Consistent marginals for the spin-(3/2, ½) Heisenberg chain with single-ion anisotropy

Each cell n ∈ ℤ has spins aₙ and bₙ of lengths 3/2 and ½ (ħ = 1), and

H = Σₙ [aₙ·bₙ + bₙ·aₙ₊₁ + (aᶻₙ)²].

Bound the ground-state energy per cell, e, by requiring a cluster's density matrix to look translation invariant.

Gaps and percentages come from the printed, rounded numbers, unless stated otherwise.

On the consecutive sites a₁, b₁, a₂, b₂, a₃ (written a₁…a₃), sharing each term equally among its copies gives

K = (1/2) (a₁·b₁ + a₂·b₂ + b₁·a₂ + b₂·a₃) + (1/3) [(aᶻ₁)² + (aᶻ₂)² + (aᶻ₃)²],

whose translates add up to H. The lowest sectors of K begin at −1.5432 for total Sᶻ = ±½ (46 states), −1.258 for ±3/2 (38) and −0.726 for ±5/2 (25). So e ≥ −1.5432 (bounds are verified and rounded outwards). Averaged over translations, the true state has the same reduced density matrix (marginal) on a₁b₁a₂ and a₂b₂a₃, and minimizing ⟨K⟩ under that condition raises the bound to −1.5088. To see what matters, each row below requires one more operator to have the same mean on all its copies in the cluster. Each was picked for its gain and simplicity, from up to 13 tried at that step. Any last rows that gained almost nothing are left out.

operator | copies' means in the previous optimal density matrix | e ≥ | part of the full gain so far | lost if only this row is dropped (from unrounded values)
(aᶻₙ)² | 0.30, 0.41, 0.30 | −1.5287 | 42% | 81%
aₙ·bₙ | −1.02, −0.84 | −1.5123 | 90% | 7%
bₙ·aₙ₊₁ | −0.912, −0.956 | −1.5098 | 97% | 2%
{bₙ·aₙ, aₙ·aₙ₊₁} (anticommutator) | −3.650, −3.715 | −1.5096 | 98% | 0.7%

The multipliers of these conditions add terms that cancel between translates. Rounded, they give the certificate

K′ = 0.4 a₁·b₁ + 0.6 a₂·b₂ + 0.6 b₁·a₂ + 0.4 b₂·a₃ + 0.1 (aᶻ₁)² + 0.8 (aᶻ₂)² + 0.1 (aᶻ₃)².

The multiplier of {bₙ·aₙ, aₙ·aₙ₊₁} rounds to zero. The lowest sectors of K′ begin at −1.51132 for total Sᶻ = ±½, −1.383 for ±3/2 and −1.150 for ±5/2. So e ≥ −1.5114. The last row's −1.5096 uses the multipliers before rounding, and the full −1.5088 uses all the conditions, in separate certificates.

Matrix-product states of bond dimension χ give e ≤ −1.409 (χ = 2), −1.440 (χ = 4), −1.446 (χ = 8) and −1.447 (χ = 16 to 32). The best product state found has −0.982, so the correlation energy is about 0.465. The table's three lower bounds impose no condition, equal means for the terms of H, and equal marginals. The gap from the third to −1.447 is given relative to the correlation energy.

best cluster tried of each length | states | no condition | terms of H | marginals | gap | time
a₁b₁a₂ | 32 | −1.591 | −1.591 | −1.591 | 31% | 0.03 s
a₁…b₂ | 64 | −1.665 | −1.591 | −1.591 | 31% | 0.04 s
a₁…a₃ | 256 | −1.5432 | −1.5098 | −1.5088 | 13% | 0.1 s
a₁…b₃ | 512 | −1.577 | −1.5093 | −1.508 | 13% | 0.3 s
b₁…b₄ | 1024 | −1.564 | −1.489 | −1.487 | 8.6% | 2 s

Hence −1.487 ≤ e ≤ −1.447. The lower bound comes from the marginals on b₁…b₄, by a separate certificate that is not printed. On b₁…b₄, operators outside H close 5% of the gap left at −1.489.

uncertified mean | optimum on 5 spins | on 7 | trial state
aₙ·bₙ | −0.931 | −0.925 | −0.910
bₙ·aₙ₊₁ | −0.931 | −0.925 | −0.910
(aᶻₙ)² | 0.353 | 0.364 | 0.372
{bₙ·aₙ, aₙ·aₙ₊₁} | −3.687 | −3.631 | −3.506

The optimum has entropy 1.00 bits on a₁…a₃ but 1.55 on a₁b₁a₂, a drop that no translation-invariant state can have. On b₁…b₄ the drop is 0.61 bits.

With coefficient g on O = (aᶻₙ)², equal marginals within a₁…b₃ and freshly optimized trial states with χ ≤ 16 give:

g | e ≥ | e ≤ | product state | gap | ⟨O⟩ at the optimum | in the trial state
0.25 | −1.823 | −1.792 | −1.333 | 6.8% | 0.528 | 0.600
0.5 | −1.703 | −1.657 | −1.198 | 10% | 0.441 | 0.486
1 | −1.508 | −1.447 | −0.982 | 13% | 0.352 | 0.372
1.5 | −1.344 | −1.275 | −0.804 | 15% | 0.312 | 0.322
2 | −1.193 | −1.120 | −0.646 | 15% | 0.292 | 0.297